Is there a gap in a qutrit chain with the moves 01 ↔ 10 and 12 ↔ 21?

Each site of an infinite chain has the states |0⟩, |1⟩, |2⟩, and H = Σhᵢ, where hᵢ acts on 2 consecutive sites as 3P₁ + P₂ + 2P₃, with orthogonal projectors on
P₁: |01⟩ − 2|10⟩
P₂: 2|12⟩ − |21⟩
P₃: the span of |11⟩, |20⟩, |22⟩
Bound Δ, the infimum of the positive spectrum over all finite defects and domain walls between zero-energy states.

All bounds are rounded outwards (lower ones down, upper ones up). The percentage width comes from the printed bounds, as does the percentage after “at least”, which is rounded down.

The moves conserve the counts N(1) and N(2). Up to period 3, the repeating pattern on which no term acts is 0.

Upper bounds. H maps a finite defect in such patterns only to other shapes and positions of it, and any positive level among these is at least Δ (z is the Bloch phase per step, tried at ±1). A search of hundreds of defects for low levels gave this example:
- …000 1 000… only hops, in steps of 1. On it 5H = 15 − 6z − 6z⁻¹. At z = 1 this is 3/5.

On 3 sites, h₁+h₂ splits the strings on which it acts into connected classes:
001 010 100: [[3,−6,0], [−6,15,−6], [0,−6,12]]/5, eigenvalues 0, 9/5, 21/5
011 101 110: [[13,−6,0], [−6,15,−6], [0,−6,22]]/5, characteristic polynomial 25x³ − 250x² + 739x − 606, eigenvalues 1.36, 3.39, 5.25
012 021 102: [[7,−2,−6], [−2,1,0], [−6,0,12]]/5, characteristic polynomial x(25x² − 100x + 63), eigenvalues 0, (10 − √37)/5, (10 + √37)/5
020 (and 3 more with this spectrum): 2
111 (and 2 more with this spectrum): 4
112 121 211 (and 1 more with this spectrum): [[14,−2,0], [−2,5,−2], [0,−2,11]]/5, characteristic polynomial 25x³ − 150x² + 271x − 134, eigenvalues 0.805, 2.30, 2.90
120 201 210: [[14,0,−2], [0,13,−6], [−2,−6,13]]/5, characteristic polynomial 25x³ − 200x² + 493x − 362, eigenvalues 1.34, 2.78, 3.88

A short certificate, checked exactly, is M = {h₁,h₂} + ΣᵢΣ_P aᵢ(P) g(P) Pᵢ ≥ 0, where h = Σg(P) P:
projector | g | a₁, a₂ | g − Σa
P₁ | 3 | 1.4, 1.33 | 0.27
P₂ | 1 | 0.36, 0.37 | 0.27
P₃ | 2 | 0.85, 0.88 | 0.27
The anticommutators have total weight 1 at distance 1, as in H², and farther terms commute and have products ≥ 0. So the translates of M add up to at most H² − 0.27H, and Δ ≥ 0.27. On each class of connected states on which a term acts, M is
001 010 100: [[399,−1158,720], [−1158,3456,−2280], [720,−2280,1680]]/500, eigenvalues 0, 0.296, 10.8
011 101 110: [[2500,−2400,720], [−2400,3519,−3438], [720,−3438,7246]]/500, eigenvalues 0.151, 6.81, 19.6
012 021 102: [[1048,−194,−1320], [−194,37,240], [−1320,240,1680]]/500, characteristic polynomial x(12500x² − 69125x + 1197), eigenvalues 0, 0.0174, 5.51
020 (and 1 more with this spectrum): 44/25
111 (and 2 more with this spectrum): 573/50
112 121 211: [[2598,−634,80], [−634,341,−512], [80,−512,1316]]/500, eigenvalues 0.00275, 2.92, 5.59
120 201 210: [[2624,240,−952], [240,2449,−2118], [−952,−2118,2112]]/500, eigenvalues 0.0749, 4.82, 9.47
122 212 221: [[2624,−632,80], [−632,344,−514], [80,−514,1287]]/500, eigenvalues 0.00207, 2.87, 5.63
200 (and 1 more with this spectrum): 17/10

Lower bounds. Let εₘ be the least nonzero level of m consecutive terms with open ends. Terms more than 1 apart commute, so their products are ≥ 0, and ‖h‖ ≤ 3. Squaring the block and adding its translates, as Knabe did, then gives Δ ≥ (mεₘ − 3)/(m − 1). Gosset and Mozgunov's weights j(m + 1 − j) on the terms give (ε₇ − 1/4) at m = 7. More flexibly, a semidefinite program makes Σᵢⱼhᵢhⱼ/(m − |i − j|) − γΣhᵢ/m + Y⊗1 − 1⊗Y ≥ 0 on the block, where Y acts on the excited states of m − 1 terms, within each class of strings that they connect. Over all translates Y cancels and only distant products are missing, so H² ≥ γH and Δ ≥ γ.
m | largest matrix | εₘ ≥ | in the class of | Knabe | Gosset–Mozgunov | unknowns in Y | γ | seconds
2 | 3 | 0.7834 | 012 | none | none | 5 | 0.354 | 0.06
3 | 6 | 0.6299 | 0112 | none | none | 37 | 0.599999 | 0.1
4 | 10 | 0.5752 | 00112 | none | none | – | not run | 0.06
5 | 20 | 0.5521 | 000112 | none | 0.135 | – | not run | 0.1
6 | 35 | 0.5408 | 0000112 | 0.0489 | 0.227 | – | not run | 0.3
7 | 70 | 0.5350 | 00000112 | 0.124 | 0.285 | – | not run | 0.7

What mattered at m = 3. Each version of that inequality is limited by a worst block state (uncertified), whose products at distance 0, 1, … add up to about the best γ, in units of its energy. With Y = 0 it has 12, 67, 21% of its energy on successive terms, whereas Y forces equal shares.
version | % of its energy in the leading parts of h | products by distance | γ
Y = 0 | P₂: 60, P₃: 29, P₁: 11 | 1.509, −1.286, 0.001 | 0.223
no products beyond distance 1 | P₂: 66, P₃: 34 | 1.341, −0.987 | 0.354
full | P₁: 100 | 3.000, −2.400, ≈0 | 0.599999

So 0.599999 ≤ Δ ≤ 3/5, a width of under 0.001% of the upper bound. The level ε₇ ≤ 0.5351, with <1, 1, 4, 8, 14, 58, 15% of its energy on successive terms, lies at least 10% below Δ: the ends put it inside the bulk gap.